BeB⁸⁺ at a bond length of 1: a lower bound from the local energy, built term by term

An electron moves around two fixed nuclei on the z axis: A, of charge 5, at z = −0.5, and B, of charge 4, at z = 0.5. The boron nucleus is A, not B. The electron's distances are a from A and b from B. E is the ground-state energy. In atomic units, without the constant Coulomb energy between A and B,
  H = −∇²/2 + V, with V = −5/a − 4/b.
A large variational calculation gives E ≈ −16.6125 (computed), and the continuum starts at 0. The task is to prove a lower bound without a basis set.

Use the prolate spheroidal coordinates λ = a + b and μ = a − b, and let p = λ² − μ², so that λ ≥ 1, −1 ≤ μ ≤ 1 and V = 2μ/p − 18λ/p. The lowest state is unique and has no nodes, so it is a function of λ and μ. With Δ = ∇²,
  |∇λ|² = 4(λ² − 1)/p, |∇μ|² = 4(1 − μ²)/p, ∇λ·∇μ = 0, Δλ = 8λ/p, Δμ = −8μ/p.

The local energy of φ = exp(−S) is
  W = Hφ/φ = V + ΔS/2 − |∇S|²/2.
For any state ψ of this form, integration by parts gives ⟨ψ|H − W|ψ⟩ = ∫|∇ψ − ψ∇φ/φ|²/2 ≥ 0, so E ≥ inf W (Barta's inequality). Here S must be finite inside the region. It may have cusps, but no kink across a surface, which would add a delta function to W. W is concave in the coefficients of S, so optimizing them is a convex problem with one constraint for each configuration, and only a few constraints are active. Adding a multiple of f to S changes W at the rate Δf/2 − ∇S·∇f. It can raise the best bound by at most its coefficient times the sum of these rates, weighted by the active constraints' Lagrange multipliers. Limits are for ε → 0⁺. Where W diverges, the constraint is that its leading coefficient is not negative, and the rates are those of that coefficient. The rates use the printed coefficients. Multipliers and optimized values are only computed. The multipliers add up to 1, apart from those where W diverges, and negligible ones are left out. “Proved” means that W ≥ the bound, with its denominators cleared, was verified rigorously for all configurations by Bernstein subdivision. Proved bounds are rounded down, and the gaps and their percentages come from the bounds and E as printed.

Start with S = αλ + βμ, for which
  W = −2α²(λ² − 1)/p − 2β²(1 − μ²)/p + 2(2α − 9)λ/p + 2(1 − 2β)μ/p.
With β = 0.5 and α = 4.5, E ≥ −41 is proved, which leaves a gap of 24 to the computed E.
At the optimum, the active constraints are:
  (1) λ = 1.5, μ = 1 (on the axis, 0.25 from B): W = −2α² + 4.8α − 3.2β − 20, multiplier 1
  (2) λ = 1, μ = ε − 1 (at A): εW → 2α + 2β − 10, multiplier 4.1
  (3) λ = 1 + ε, μ = 1 (at B): εW → 2α − 2β − 8, multiplier 2.5
Constraint (1) lies on μ = 1, where
  W = −2α² + 2(1 − 2β)/(λ² − 1) + 2(2α − 9)λ/(λ² − 1).

Each new term comes from a scan of simple ones, with constants sized from the variational wave function. Every candidate in turn is added, with all the coefficients roughly optimized, and one is picked by how much of the gap it closes, with a penalty for a long Δf. The other candidates shown are sampled afterwards, favouring those that gain, but leaving out any that beat it or nearly tie. Pairs of the candidates shown are tried too, though some may be skipped. A pair is kept only if it looks clearly better than those tried that include the term picked and have no tiny coefficient. The search also tries dropping a term that it added earlier, or changing any constant in it. These tries are reported only when they are adopted.

Round 1. About 45 candidates are tried for a term γf, including these:
  f = ln(2 + μ), Δf = (4(μ² − 1)/(2 + μ)² − 8μ/(2 + μ))/p.
  f = 1/(3 − μ), Δf = (8(1 − μ²)/(3 − μ)³ − 8μ/(3 − μ)²)/p.
  f = μ²/(5 + λ), Δf = (8(1 − 3μ²)/(5 + λ) − 8λμ²/(5 + λ)² + 8μ²(λ² − 1)/(5 + λ)³)/p.
  f = λμ, Δf = 0.
  f = μ², Δf = 8(1 − 3μ²)/p.
  f = λ/(5 + λ), Δf = (8λ/(5 + λ) + 8(1 − 2λ²)/(5 + λ)² + 8(λ³ − λ)/(5 + λ)³)/p.
With all the coefficients optimized again:
  f | rates at (1), (2), (3) | weighted sum | best γ | bound
  ln(2 + μ) | −1.1, 2, −0.67 | 5.4 | 5.9 | −20.3
  1/(3 − μ) | −0.8, 0.13, −0.5 | −1.5 | −26 | −17.4
  μ²/(5 + λ) | −0.66, −0.72, −0.72 | −5.4 | −6.1 | −18.2
  λμ | −18, 0, 0 | −18 | no gain (meaning under about 1% of what is left to gain)
  μ² | −6.4, −4, −4 | −33 | −0.95 | −18.1
  λ/(5 + λ) | −1.63, 0.278, 0.278 | 0.20 | no gain
Keep 1/(3 − μ), so that S = αλ + βμ + γ/(3 − μ).
With γ = −26, β = 3.98 and α = 2.7, E ≥ −17.46 is proved, which leaves a gap of 0.85.
At the optimum, the active constraints are:
  (1) λ = 1.206, μ = 0.78 (0.21 from B): multiplier 0.78
  (2) λ = 1.197, μ = −0.93 (0.13 from A): multiplier 0.22

Round 2. About 40 candidates are tried for a term δf, including these:
  f = μ².
  f = μ³, Δf = 24(μ − 2μ³)/p.
  f = ln(1.2 − μ²), Δf = (8(3μ² − 1)/(1.2 − μ²) + 16(μ⁴ − μ²)/(1.2 − μ²)²)/p.
  f = μ⁶, Δf = 24(5μ⁴ − 7μ⁶)/p.
  f = μ²/(0.5 + μ²), Δf = (8(1 − 3μ²)/(0.5 + μ²) + 8(7μ⁴ − 5μ²)/(0.5 + μ²)² + 32(μ⁴ − μ⁶)/(0.5 + μ²)³)/p.
  f = ln(λ), Δf = 4(1/λ² + 1)/p.
With all the coefficients optimized again:
  f | rates at (1), (2) | weighted sum | best δ | bound
  μ² | −0.16, −7.2 | −1.7 | −0.11 | −17.33
  μ³ | 2.0, 8.7 | 3.5 | 0.027 | −17.38
  ln(1.2 − μ²) | −6.2, 6.7 | −3.4 | no gain
  μ⁶ | 8.0, −7.5 | 4.6 | 0.066 | −17.39
  μ²/(0.5 + μ²) | −1.7, −2.6 | −1.9 | −0.30 | −16.92
  ln(λ) | −0.82, −0.90 | −0.84 | −0.16 | −17.31
Keep μ²/(0.5 + μ²), so that S = αλ + βμ + γ/(3 − μ) + δμ²/(0.5 + μ²).
With δ = −0.3, γ = −23.4, β = 3.76 and α = 2.63, E ≥ −16.93 is proved, which leaves a gap of 0.32.
At the optimum, the active constraints are:
  (1) λ = 1.208, μ = −0.86 (0.17 from A): multiplier 0.69
  (2) λ = 1.21, μ = −0.2 (0.51 from A): multiplier 0.2
  (3) λ = 1.209, μ = 0.81 (0.20 from B): multiplier 0.11

Round 3. About 40 candidates are tried for a term ηf, including these:
  f = μ²/(1 + λ), Δf = (8(1 − 3μ²)/(1 + λ) − 8λμ²/(1 + λ)² + 8μ²(λ² − 1)/(1 + λ)³)/p.
  f = ln(λ).
  f = μ⁵, Δf = 40(2μ³ − 3μ⁵)/p.
  f = μ²/(0.5 + λ), Δf = (8(1 − 3μ²)/(0.5 + λ) − 8λμ²/(0.5 + λ)² + 8μ²(λ² − 1)/(0.5 + λ)³)/p.
With all the coefficients optimized again:
  f | rates at (1), (2), (3) | weighted sum | best η | bound
  μ²/(1 + λ) | −0.23, 1.9, −0.40 | 0.18 | 0.055 | −16.91
  ln(λ) | −0.87, −0.47, −0.81 | −0.78 | −0.17 | −16.79
  μ⁵ | −5.5, −0.25, 5.2 | −3.3 | −0.0055 | −16.91
  μ²/(0.5 + λ) | −0.15, 2.5, −0.40 | 0.35 | 0.054 | −16.91
Keep ln(λ), so that S = αλ + βμ + γ/(3 − μ) + δμ²/(0.5 + μ²) + η ln(λ).
With η = −0.17, δ = −0.3, γ = −23.1, β = 3.725 and α = 2.776, E ≥ −16.797 is proved, which leaves a gap of 0.18.
At the optimum, the active constraints are:
  (1) λ = 1.359, μ = −0.86 (0.25 from A): multiplier 0.43
  (2) λ = 1.36, μ = −0.2 (0.58 from A): multiplier 0.26
  (3) λ = 1.34, μ = 0.8 (0.27 from B): multiplier 0.16
  (4) λ = 1, μ = −0.86 (between A and B, 0.070 from A): multiplier 0.15
Constraint (4) lies on λ = 1, where
  W = 2(2α + 2η − 9)/(1 − μ²) + 2(1 − 2β)μ/(1 − μ²) − 8δμ²/((1 − μ²)(0.5 + μ²)) + 8δμ⁴/((1 − μ²)(0.5 + μ²)²) − 4γμ/((1 − μ²)(3 − μ)²) + 4δ/(0.5 + μ²) − 20δμ²/(0.5 + μ²)² + 16δμ⁴/(0.5 + μ²)³ + 4γ/(3 − μ)³ − 2(β + 2δμ/(0.5 + μ²) − 2δμ³/(0.5 + μ²)² + γ/(3 − μ)²)².

Round 4. Try other constants in the term μ²/(0.5 + μ²), written as μ²/(k + μ²):
  k = 0.1: −17.196
  k = 0.2: −17.038
  k = 1: −16.748
  k = 3: −16.915
Keep k = 1, so that S = αλ + βμ + γ/(3 − μ) + δμ²/(1 + μ²) + η ln(λ).
With η = −0.17, δ = −0.51, γ = −20.2, β = 3.408 and α = 2.771, E ≥ −16.749 is proved, which leaves a gap of 0.14.
At the optimum, the active constraints are:
  (1) λ = 1.361, μ = −0.53 (0.42 from A): multiplier 0.41
  (2) λ = 1.353, μ = −0.92 (0.22 from A): multiplier 0.35
  (3) λ = 1, μ = −0.53 (between A and B, 0.24 from A): multiplier 0.11
  (4) λ = 1.361, μ = 0.83 (0.27 from B): multiplier 0.07
  (5) λ = 1, μ = −0.93 (between A and B, 0.035 from A): multiplier 0.06

Round 5. About 35 candidates are tried for a term ζf, including these:
  f = μ²/(0.2 + μ²), Δf = (8(1 − 3μ²)/(0.2 + μ²) + 8(7μ⁴ − 5μ²)/(0.2 + μ²)² + 32(μ⁴ − μ⁶)/(0.2 + μ²)³)/p.
  f = μ²/(2 + μ²), Δf = (8(1 − 3μ²)/(2 + μ²) + 8(7μ⁴ − 5μ²)/(2 + μ²)² + 32(μ⁴ − μ⁶)/(2 + μ²)³)/p.
  f = 1/λ², Δf = 8(1/λ² − 3/λ⁴)/p.
  f = λ², Δf = 8(3λ² − 1)/p. It makes ε²W → −8ζ² at λ = 1/ε + 1, μ = 0, so ζ = 0.
The rates are left out, because not all their weighted sums are reliable.
With all the coefficients optimized again:
  f | best ζ | bound
  μ²/(0.2 + μ²) | −0.040 | −16.722
  μ²/(2 + μ²) | 0.20 | −16.745
  1/λ² | −0.019 | −16.735
Keep μ²/(0.2 + μ²), so that S = αλ + βμ + γ/(3 − μ) + δμ²/(1 + μ²) + η ln(λ) + ζμ²/(0.2 + μ²).
With ζ = −0.04, η = −0.17, δ = −0.48, γ = −20.3, β = 3.422 and α = 2.768, E ≥ −16.727 is proved, which leaves a gap of 0.11.

In all, S = 2.768λ + 3.422μ − 20.3/(3 − μ) − 0.48μ²/(1 + μ²) − 0.17 ln(λ) − 0.04μ²/(0.2 + μ²)
gives E ≥ −16.727. The gap is 0.47% of the first one, and 0.69% of the binding energy. Optimized, all the terms give −16.722, and leaving out one that was added earlier would give:
  without 1/(3 − μ): −19.6
  without μ²/(1 + μ²): −17.04
  without ln(λ): −16.85